Sums of squares for the gap of a 6-state chain with a matrix-product ground state

On an infinite chain with the states |0⟩, |1⟩, |2⟩, |3⟩, |4⟩, |5⟩, Ω has amplitudes ⋯A(s₁)A(s₂)⋯, where
A(0) = [[0,0,3], [0,0,0], [0,0,0]]
A(1) = [[0,3,0], [0,0,1], [0,0,0]]
A(2) = [[0,0,0], [0,0,0], [1,0,0]]
A(3) = [[1,0,0], [0,−2,0], [0,0,−2]]
A(4) = [[0,0,0], [1,0,0], [0,1,0]]
A(5) = [[1,0,0], [0,2,0], [0,0,−2]]
In H = Σhᵢ, each h projects 2 adjacent sites on the kernel of their density matrix in Ω. Bound the bulk gap Δ.

All bounds are rounded outwards (lower ones down, upper ones up). The percentage width comes from the printed bounds, as does the factor after “at least”, which is rounded down.

The entries of A(s₁)A(s₂) give the 2-site states that occur in Ω:
(1,1): 3|02⟩ + 3|14⟩ + |33⟩ + |35⟩ + |53⟩ + |55⟩
(1,2): 3|04⟩ − 6|13⟩ + 6|15⟩ + 3|31⟩ + 3|51⟩
(1,3): −6|03⟩ − 6|05⟩ + 3|11⟩ + 3|30⟩ + 3|50⟩
(2,1): |12⟩ − 2|34⟩ + |43⟩ + |45⟩ + 2|54⟩
(2,2): |14⟩ + 4|33⟩ − 4|35⟩ + 3|41⟩ − 4|53⟩ + 4|55⟩
(2,3): −2|13⟩ − 2|15⟩ − 2|31⟩ + 3|40⟩ + 2|51⟩
(3,1): |23⟩ + |25⟩ − 2|32⟩ + |44⟩ − 2|52⟩
(3,2): 3|21⟩ − 2|34⟩ − 2|43⟩ + 2|45⟩ − 2|54⟩
(3,3): 3|20⟩ + 4|33⟩ + 4|35⟩ + |41⟩ + 4|53⟩ + 4|55⟩
They span 9 of 36 dimensions. Products of length 2 span all 3×3 matrices and 3 sites have exactly 9 zero-energy states. So on any longer stretch those differ only by their end indices, and Ω is the infinite chain's only one. The range of h, split into the parts P that it does not mix, is the orthogonal complement, spanned by these vectors:
P₁: |00⟩; |01⟩; |10⟩; |22⟩; |24⟩; |42⟩
P₂: |33⟩ − |55⟩; |35⟩ − |53⟩; |02⟩ − |14⟩ − |20⟩ − |33⟩ + |35⟩ + 3|41⟩; 2|02⟩ − 3|14⟩ − 3|20⟩ + 2|33⟩ − 3|41⟩ + |55⟩; 5|02⟩ − 4|14⟩ + 4|20⟩ − |33⟩ − |35⟩ − |53⟩
P₃: |03⟩ − |05⟩; |11⟩ − |30⟩; |11⟩ − |50⟩; |03⟩ + |30⟩ + |50⟩
P₄: |04⟩ + |13⟩ + |51⟩; |04⟩ − |15⟩ + |31⟩; 2|04⟩ − |31⟩ − |51⟩; |04⟩ − |13⟩ − |15⟩ − |31⟩ − 2|40⟩
P₅: |12⟩ + |34⟩ + |45⟩; |12⟩ + |43⟩ − |54⟩; 2|12⟩ − |43⟩ − |45⟩; |12⟩ − 2|21⟩ − |34⟩ − |43⟩ − |54⟩
P₆: |23⟩ − |25⟩; |23⟩ − |44⟩; |32⟩ − |52⟩; |25⟩ + |32⟩ + |44⟩

The transfer map E(X) = ΣA(s)XA(s)ᵀ is [[2,9,9], [1,8,1], [1,1,8]] on X₁₁,X₂₂,X₃₃, [[0,3], [1,0]] on X₁₂,X₂₃ (likewise transposed) and −4 on X₁₃ (likewise transposed). From (x + 4)²x(x − 7)(x − 11)(x² − 3)² = 0 its top eigenvalue is λ = 11, with left eigenvector L = diag(2, 9, 9) and right R = diag(2, 1, 1). The next in modulus is 7, so the correlation length is 2.21.

One site has density matrix [[18,0,0,0,0,0], [0,27,0,0,0,0], [0,0,18,0,0,0], [0,0,0,76,0,4], [0,0,0,0,27,0], [0,0,0,4,0,76]]/242. A single mode Σₓe^(ikx)(Oₓ − ⟨O⟩)Ω is orthogonal to Ω, so Δ is at most its energy f/S, where f and S are the Fourier sums over all x of ⟨O₀†HOₓ⟩ and of the connected Cₓ = ⟨O₀†Oₓ⟩. Cₓ and S come from unrounded values. The 9 best distinct bounds from the |s⟩⟨t|, with k the best multiple of π/2 or π/3 for each O:
O | ⟨O⟩ | C₀, C₁, C₂ | f | k | S | Δ ≤
|0⟩⟨0| | 9/121 | 0.0688, −81/14641, 0 | 0.08441 − 0.01967 cos k | 0 | 0.05778 | 1.13
|0⟩⟨3| | 0 | 38/121, −18/1331, 72/14641 | 0.502 + 0.0510 cos k | π | 302/847 | 1.27
|1⟩⟨0| | 0 | 9/121, 0, 27/14641 | 0.109 | 0 | 558/7139 | 1.40
|1⟩⟨1| | 27/242 | 0.0991, −0.00569, 63/58564 | 0.138 − 0.0245 cos k | 0 | 0.0937 | 1.22
|1⟩⟨3| | 0 | 38/121, 0, 36/14641 | 0.426 | 0 | 0.319 | 1.34
|1⟩⟨4| | 0 | 27/242, 27/2662, −54/14641 | 0.168 + 0.0556 cos k | 2π/3 | 405/3751 | 1.30
|3⟩⟨0| | 0 | 9/121, −18/1331, 72/14641 | 0.1005 − 0.003501 cos k | π | 9/77 | 0.890
|3⟩⟨1| | 0 | 27/242, 0, 36/14641 | 0.1424 + (54/73205) cos k | π | 0.1166 | 1.22
|3⟩⟨5| | 2/121 | 0.314, 0.109, 0.0688 | 0.364 + 0.0186 cos k | 0 | 0.911 | 0.420
Optimizing a plane wave of one tensor B that replaces the A's on 1, 2 sites (45, 270 parameters, 0.2 s) gives Δ ≤ 0.0881, 0.0849 at k = 0.

Lower bounds. Let εₘ be the least nonzero level of m consecutive terms with open ends. Terms more than 1 apart commute, so their products are ≥ 0, and ‖h‖ ≤ 1. Squaring the block and adding its translates, as Knabe did, then gives Δ ≥ (mεₘ − 1)/(m − 1), which no length below makes positive. More flexibly, a semidefinite program makes Σᵢⱼhᵢhⱼ/(m − |i − j|) − γΣhᵢ/m + Y⊗1 − 1⊗Y ≥ 0 on the block, where Y acts on the excited states of m − 1 terms, within each class of strings that they connect. Over all translates Y cancels and only distant products are missing, so H² ≥ γH and Δ ≥ γ.
m | largest matrix | εₘ ≥ | unknowns in Y | γ | seconds
2 | 38 | 0.3611 | 61 | fails (≈ −0.074) | 0.08
3 | 196 | 0.2283 | 2678 | 0.0711 | 9.7

What mattered at m = 3. Each version of that inequality is limited by a worst block state (uncertified), whose products at distance 0, 1, … add up to about the best γ, in units of its energy. With Y = 0 it has 24.5, 51.0, 24.5% of its energy on successive terms, whereas Y forces equal shares.
version | % of its energy in the leading parts of h | products by distance | γ
Y = 0 | P₂: 32, P₄: 21, P₅: 21, P₃: 13, the rest: 13 | 1.000, −1.162, 0.020 | none
no products beyond distance 1 | P₂: 34, P₄: 22, P₅: 22, P₃: 11, the rest: 11 | 1.000, −1.021 | none
full | P₄: 31, P₅: 31, P₂: 20, P₃: 9, the rest: 9 | 1.0000, −0.9435, 0.0147 | 0.0711
The best trial state puts <1, 26, 10, 27, 27, 10% of its energy in P₁, P₂, P₃, P₄, P₅, P₆.

So 0.0711 ≤ Δ ≤ 0.0849, a width of 16% of the upper bound. The level ε₃ exceeds Δ by a factor of at least 2.6. A ring of 5 sites has gap 0.0870 (uncertified), but these bounds are for the infinite chain.